Twelve strictly correlated electrons in a Gaussian cloud with a Gaussian core

In continuous three-dimensional space, twelve electrons have a density ρ that is the sum of a part ∝ exp(−r²), holding 3, and a part ∝ exp(−r²/25), holding 9. Pairs at distance d repel with w = 1/d. V is the least mean repulsion of any plan, a joint distribution of the 12 positions with density ρ.

Bounds on V and on integrals are rounded outwards (lower ones down, upper ones up), and percentages come from the printed numbers unless stated otherwise. The tangent's constant term is rounded down.

For a closed-form bound, project each position stereographically to a unit vector X in four dimensions, with r = 2.7 on the equator. Then 1/d = cc′/|X − X′| for c² = 5.4/(7.29 + r²). By its tangent in |X − X′|² near 1.5², 1/|X − X′| is at least 0.7037 + 0.2963 X·X′. The pair sums are squares of Σc and ΣcX less self-terms, and a mean square is at least the squared mean. With ∫ρc ≥ 6.040, ∫ρc² ≤ 3.546 and |∫ρcX| ≥ 0.24, this gives V ≥ ½[0.7037(6.040² − 3.546) + 0.2963(0.24² − 3.546)] ≥ 11.0.

Upper bounds. The mean number N(r) within r is 1, 2, … at r = 0.871, 1.26, 1.78, 2.82, 3.70, 4.43, 5.10, 5.78, 6.52, 7.41, 8.67. Cut ρ into 2400 thin shells of equal weight, deal them into 200 equally likely configurations, optimize each one's angles and rotate it at random. Placing electrons at N(r) = t, 1 + t, 2 + t, … for 0 < t < 1 gives V ≤ 11.8695, the zigzag t, 2 − t, 2 + t, 4 − t, 4 + t, … gives 11.8137, and annealing the deal gives 11.8060 (10 s).

Lower bounds. Suppose w ≥ g = u(r) + u(r′) + Σ_{l≤L} K_l(r, r′) P_l(cos θ) at all radii and mutual angles θ, where each kernel K_l is positive semidefinite. Summed over all pairs and self-pairs, its term is a sum of squared multipole moments, which average at least those of ρ (zero for l > 0). So V ≥ 11∫ρu + ½∬ρρK₀ − ½Σ∫ρK_l(r, r). A semidefinite program finds g in 20 radial splines, and interval arithmetic checks it everywhere, lowering it slightly where needed. Gaps to the best plan are relative to its repulsion:
L | unknowns | V ≥ | gap | time | g at r = r′ = 4.4
0 | 210 | 9.4904 | 20% | 5 s | 0.114
1 | 420 | 11.5314 | 2.3% | 9 s | 0.159 + 0.063 cos θ
2 | 630 | 11.7548 | 0.43% | 9 s | 0.173 + 0.083 cos θ + 0.024 P₂
3 | 840 | 11.7922 | 0.12% | 9 s | 0.179 + 0.095 cos θ + 0.037 P₂ + 0.009 P₃
4 | 1050 | 11.7924 | 0.12% | 13 s | 0.179 + 0.095 cos θ + 0.037 P₂ + 0.009 P₃
Terms of g under 0.0005 in size are left out.

So 11.7924 ≤ V ≤ 11.8060. What follows is uncertified. In the best plan, multipole fluctuations account for 3% of the unrounded gap (l = 0), 7% (l = 1), 10% (l = 2) and 10% (l = 3). The rest is any other l, w − g on the plan's pairs, and discretization.

The bound's derivative approximates the Kantorovich potential v = δV/δρ; a trap −v would balance the repulsion. The last three columns are averages over the best plan, for an electron at r and for the count within r:
r | N(r) | ρ | v − v(11) | r² × outward force | distance to nearest neighbour | count's variance
0.46 | 0.20 | 0.45 | 2.79 | 0.10 | 1.7 | 0.16
0.7 | 0.60 | 0.34 | 2.66 | 0.30 | 1.6 | 0.24
1.2 | 1.86 | 0.14 | 2.34 | 0.94 | 1.7 | 0.43
1.8 | 3.02 | 0.032 | 1.97 | 1.83 | 2.0 | 0.15
3 | 4.18 | 0.0091 | 1.41 | 3.41 | 3.1 | 0.15
4 | 5.40 | 0.0068 | 1.08 | 4.65 | 3.6 | 0.25
4.8 | 6.55 | 0.0051 | 0.868 | 5.55 | 4.2 | 0.38
5.6 | 7.74 | 0.0037 | 0.692 | 6.33 | 4.9 | 0.34
6.5 | 8.97 | 0.0024 | 0.525 | 7.16 | 5.5 | 0.78
7.6 | 10.18 | 0.0013 | 0.357 | 7.97 | 6.5 | 0.56
9.5 | 11.41 | 0.00035 | 0.133 | 8.99 | 7.1 | 0.38
11 | 11.81 | 0.00010 | 0 | 9.55 | 8.0 | 0.16

How closely the rounded series for g follow w at r = r′ = 4.4:
θ | w | L = 1 | L = 2 | L = 4
15° | 0.871 | 0.220 | 0.275 | 0.311
30° | 0.439 | 0.214 | 0.260 | 0.287
45° | 0.297 | 0.204 | 0.238 | 0.254
60° | 0.227 | 0.191 | 0.212 | 0.218
75° | 0.187 | 0.175 | 0.185 | 0.186
90° | 0.161 | 0.159 | 0.161 | 0.161
105° | 0.143 | 0.143 | 0.142 | 0.143
120° | 0.131 | 0.128 | 0.129 | 0.131
150° | 0.118 | 0.104 | 0.116 | 0.117
180° | 0.114 | 0.096 | 0.114 | 0.112

Each program's dual is a relaxed pair distribution. In any plan 12 + 2⟨Σ_{i<j} P_l(cos θ)⟩ is a mean square, but these distributions need to keep it nonnegative only for l ≤ L:
l | L = 1 | L = 2 | L = 4 | plan
1 | 0.1 | 0.1 | 0.2 | 0.1
2 | −47 | 1.2 | 0.5 | 0.3
3 | 27 | −33 | 6 | 5
4 | 50 | 55 | 19 | 24
5 | −4 | −2.4 | 17 | 12
6 | −10 | 35 | 12 | 11

Some of the plan's configurations, as radii and angles from the outermost, with their repulsion before rounding:
7.4 at 0°, 7.3 at 158°, 7.3 at 88°, 7.3 at 88°, 5.4 at 79°, 4.9 at 74°, 4.9 at 125°, 2.4 at 137°, 2.4 at 52°, 1.5 at 48°, 1.5 at 117°, 0.36 at 100°: repulsion 11.9
11 at 0°, 7.8 at 120°, 7.0 at 100°, 7.0 at 100°, 5.5 at 154°, 3.9 at 58°, 3.9 at 58°, 3.9 at 52°, 2.0 at 133°, 1.4 at 108°, 1.3 at 107°, 0.54 at 31°: repulsion 11.8
8.6 at 0°, 8.4 at 99°, 7.7 at 159°, 6.7 at 82°, 5.1 at 93°, 4.8 at 86°, 3.7 at 59°, 3.4 at 142°, 2.1 at 28°, 1.7 at 129°, 0.93 at 88°, 0.65 at 90°: repulsion 11.8
11 at 0°, 8.9 at 135°, 6.5 at 109°, 5.9 at 105°, 5.5 at 93°, 4.3 at 73°, 4.1 at 76°, 3.2 at 16°, 2.8 at 172°, 1.2 at 92°, 1.0 at 95°, 0.75 at 80°: repulsion 11.7
10 at 0°, 9.5 at 150°, 6.3 at 99°, 5.8 at 106°, 5.2 at 85°, 4.5 at 76°, 4.5 at 89°, 2.9 at 15°, 2.9 at 174°, 1.2 at 80°, 0.94 at 98°, 0.83 at 90°: repulsion 11.8